A renormalized lower bound for the spin-1 XY chain with single-ion anisotropy

Each site n ∈ ℤ has a spin Sₙ of length 1 (ħ = 1), and

H = Σₙ [SˣₙSˣₙ₊₁ + 0.75 SʸₙSʸₙ₊₁ − 0.5 (Sᶻₙ)²].

Bound the ground-state energy per site, e, by consistent marginals that a matrix-product tensor compresses.

Bounds are rounded outwards (lower ones down, upper ones up). Gaps come from the printed numbers.

Turning every second spin by π about y makes the summand −SˣₙSˣₙ₊₁ + 0.75 SʸₙSʸₙ₊₁ − 0.5 (Sᶻₙ)², and all below is in that frame. Take the matrix-product state with A(+) = [[−6, −3], [−3, 0]], A(0) = [[8, 0], [0, −3]] and A(−) = [[−6, 3], [3, 0]]. On the entries 11, 12, 22 of a symmetric M, its transfer map M → ΣAMAᵀ is [[136, 0, 18], [0, −6, 0], [18, 0, 9]], with leading eigenvalue (145 + 5√697)/2 ≈ 138.50. Contracting with the fixed point [[0.878, 0], [0, 0.122]] (shown rounded) on both sides gives ⟨SˣₙSˣₙ₊₁⟩ = 0.94265, ⟨SʸₙSʸₙ₊₁⟩ = −0.13043 and ⟨(Sᶻₙ)²⟩ = 0.54544, so e ≤ −1.3131. Bond dimension χ = 32 gives e ≤ −1.31541. The best product state found has −1.26563, which puts the correlation energy at about 0.04978. Gaps to −1.31541, in brackets below, are fractions of that.

Minimizing the energy over density matrices of a window whose left and right marginals agree gives e ≥ −1.525 on 2 sites (421%), −1.343 on 3 (55%), −1.330 on 4 (29%) and −1.3190 on 5 (7.2%), the last in 2 s.

Beyond four sites, keep only ω = (1⊗W⊗1)ρ(1⊗W⊗1)ᵀ, of side 9χ², where W sends the inner spins to the product of their matrices: ++ → [[45, 18], [18, 9]], +0 → [[−48, 9], [−24, 0]], +− → [[27, −18], [18, −9]], 0+ → [[−48, −24], [9, 0]], 00 → [[64, 0], [0, 9]], 0− → [[−48, 24], [−9, 0]], −+ → [[27, 18], [−18, −9]], −0 → [[−48, −9], [24, 0]], −− → [[45, −18], [−18, 9]], and so on. If R and L multiply in one more spin's matrix on the right and on the left, the next length's ω′ ⪰ 0 has tr_right ω′ = (1⊗R)ω(1⊗R)ᵀ and tr_left ω′ = (L⊗1)ω(L⊗1)ᵀ. The state is also averaged over the rotation by π about z and the rotation by π about x, which the four-site ρ must respect. The true state meets all these conditions whatever the tensor, so each entry below is a lower bound on e. A column ends when it stalls, closes the gap or grows costly.

sites | side of ρ | the tensor above | a χ = 3 tensor with energy −1.31512
6 | 729 | −1.3173 (3.8%), 0.3 s | −1.3171 (3.4%), 3 s
8 | 6561 | −1.3165 (2.2%), 0.5 s | −1.31595 (1.1%), 5 s
12 | 3¹² | −1.31638 (1.9%), 0.8 s | −1.31583 (0.84%), 12 s
16 | 3¹⁶ | −1.31638 (1.9%), 1 s | −1.31582 (0.82%), 21 s

Compression leaves a gap of 0.00041 at best in this table, 8.8 times smaller than the 0.00359 of five full sites. A random χ = 2 tensor gives −1.3194 (8.0%) on 12 sites. Altogether −1.31582 ≤ e ≤ −1.31541. The lower bound comes from the table's entry for 16 sites and χ = 3, and the upper from the state with χ = 32, by separate certificates that are not printed.

uncertified mean, in the turned frame | optimum on 16 sites, χ = 3 | a trial state of large χ
SˣₙSˣₙ₊₁ | 0.9178 | 0.9208
SʸₙSʸₙ₊₁ | −0.1601 | −0.1558
(Sᶻₙ)² | 0.5559 | 0.5556